He₂³⁺ at a bond length of 1.5, lowest πu state: finding a lower bound with a short, complete proof

An electron moves around two fixed nuclei on the z axis: A, of charge 2, at z = −0.75, and B, of charge 2, at z = 0.75. Its distances are a from A and b from B. E is the lowest level with angular momentum 1 about the z axis. In atomic units, without the constant Coulomb energy between A and B,
  H = −∇²/2 + V, with V = −2/a − 2/b.
A large variational calculation gives a computed E, which guides the searches but is not used in the proofs. The task is to prove a lower bound without a basis set, and to find an upper bound.

The configurations are |a − b| ≤ 1.5 ≤ a + b. Let c = (a² + b² − 2.25)/(2ab), the cosine of the angle between the directions to A and B. The lowest state is unique and has no nodes beyond those that its symmetry forces, so it is χ times a function of a and b that is symmetric in a and b, where χ = x + iy. As ∇²χ = 0, ∇²(χf) = χΔf, where Δf = ∇²f + 2∇χ·∇f/χ. Then
  |∇a|² = 1, |∇b|² = 1, ∇a·∇b = c, Δa = 4/a, Δb = 4/b.

The local energy of φ = χ exp(−S) is
  W = Hφ/φ = V + ΔS/2 − |∇S|²/2.
For any state ψ of this form, integration by parts gives ⟨ψ|H − W|ψ⟩ = ∫|∇ψ − ψ∇φ/φ|²/2 ≥ 0, so E ≥ inf W (Barta's inequality). Here S must be finite inside the region. It may have cusps, but no kink across a surface, which would add a delta function to W. To be checked by hand, the proof must be short, so allow at most 20 terms in the numerator of W minus a constant, as one fraction in a and b. Limits are for ε → 0⁺. Proved bounds are rounded outwards, the window comes from the printed bounds, and its percentage is rounded up.

A beam search adds simple terms to S one at a time, within that limit, with constants sized from the variational calculation. At each step it keeps up to three forms of S, judged by their gap to the computed E and the length of the numerator, and in all it tries about 13. The steps below retrace the winning form, and show in hindsight that all but the last fall short of the final bound. Each new term is compared with others that are picked afterwards, from those that do clearly worse, or from the best few of those that are too long for the search.

Start with S = α(a + b), for which
  W = 2(α − 1)/a + 2(α − 1)/b − α² − α²c.
A search over simple configurations finds a few that bound inf W from above.
  At a = 1.5 + ε, b = ε (at B), εW tends to C₁ = 2α − 2, which must not be negative.
  At a = 2.5, b = 1 (on the axis, on the side of B), W is W₁ = −2α² + 14α/5 − 14/5.
So inf W ≤ W₁ + C₁/2 = −2α² + 19α/5 − 19/5 = −399/200 − (20α − 19)²/200. Whatever the coefficients, that is at most −1.99.

Some candidates for a term βf, with all the coefficients optimized (computed):
  f | terms in the numerator | best β | inf W
  1/(a + b) | 28 | no gain (meaning under about 1% of what is left to gain)
  ln(2 + a + b) | 15 | no gain
  ln(20 + a² + b²) | 28 | no gain
  ln(a + b) | 15 | no gain
  ab/(a + b) | 20 | 1.0 | −1.67
  (a − b)² | 11 | −0.082 | −1.57
The winning form has f = (a − b)², for which Δf = 20 − 8a/b − 8b/a − 4c, so that S = α(a + b) + β(a − b)².
The optimum has α ≈ 0.820 and β ≈ −0.0819. To leave room to round the coefficients, aim for E ≥ −1.576.

Round the coefficients to fractions one at a time, optimizing the rest again. Repeat with larger denominators, and keep the shortest proof found. With S = 41(a + b)/50 − 2(a − b)²/25,
  ∂S/∂a = 41/50 − 4(a − b)/25
  ∂S/∂b = 41/50 + 4(a − b)/25
  ΔS = 82/(25a) + 82/(25b) − 8/5 + 16a/(25b) + 16b/(25a) + 8c/25
Multiply W + 1.576 by D = 20000ab, which is positive, one part at a time:
  D(V + 1.576) = −40000a − 40000b + 31520ab
  DΔS/2 = −3600 + 32800a + 32800b + 8000a² − 16000ab + 8000b²
  D|∇S|²/2 = 4ab(41 − 8a + 8b)² + (41 + 8a − 8b)(41 − 8a + 8b)(−9 + 4a² + 4b²) + 4ab(41 + 8a − 8b)²
    = −15129 + 7300a² + 12296ab + 7300b² − 256a⁴ + 1024a³b − 1536a²b² + 1024ab³ − 256b⁴
  N = D(W + 1.576) = 11529 − 7200a − 7200b + 700a² + 3224ab + 700b² + 256a⁴ − 1024a³b + 1536a²b² − 1024ab³ + 256b⁴
Using the symmetry, put a = 3/4 + 3v/4 + w and b = 3/4 − 3v/4 + w, with 0 ≤ v ≤ 1 and w ≥ 0. Then
  N = 3330 − 7464w − 1026v² + 4624w² + 1296v⁴
Rounding each coefficient down gives N ≥ 10Q, where
  Q = 333 − 747w − 103v² + 462w² + 129v⁴
    Its terms come closest to cancelling near v² = 0.41, w = 0.82, so try simple squares, including some that are small there, and choose among them by linear programming:
    = 17(4 − 5w)² + 27(1 − 2v²)² + 34(1 − w)² + w + 5v² + 3w² + 21v⁴
In the final forms, every term is a product of squares and of factors that are nonnegative in the allowed ranges, so W ≥ −1.576 everywhere, and E ≥ −1.576.

For an upper bound, try ψ = χP exp(−S), with S = α(a + b) and P a polynomial. With the parameters optimized (computed), a constant polynomial gives −1.5422.
For one more term in it, eight candidates are tried. The best, and a few of those that do clearly worse, would give:
  (a − b)²: −1.5454
  a³ + b³: −1.5422
  a⁴ + b⁴: −1.5423
Keep (a − b)².

Take S = 9(a + b)/11 and P = 10 + (a − b)². By the variational principle E ≤ ⟨WP² + |∇P|²/2⟩/⟨P²⟩, where ⟨X⟩ is the mean of X with weight |χ|² exp(−2S). Here
  W = V + ΔS/2 − |∇S|²/2 = −4/(11a) − 4/(11b) − 81(1 + c)/121
  P² = 100 + 20a² − 40ab + 20b² + a⁴ − 4a³b + 6a²b² − 4ab³ + b⁴
  |∇P|²/2 = 4a² − 8ab + 4b² − 4a²c + 8abc − 4b²c
Put a = 0.75(λ + μ) and b = 0.75(λ − μ). The volume element times |χ|² is proportional to (1 − μ²)(λ² − 1)(λ² − μ²), with μ from −1 to 1 and λ from 1 to ∞. Every integrand is then a polynomial times exp(−kλ), and the integrals Aₙ of λⁿ exp(−kλ) obey Aₙ = A₀ + nAₙ₋₁/k.
With the exact means, ⟨P²⟩ ≈ 108.874 and ⟨WP² + |∇P|²/2⟩ ≈ −168.246, which proves E ≤ −1.5453.

Together, −1.576 ≤ E ≤ −1.5453, a window of 0.0307. The continuum for this symmetry starts at 0, so the state is bound, and the window is at most 2.0% of its binding energy.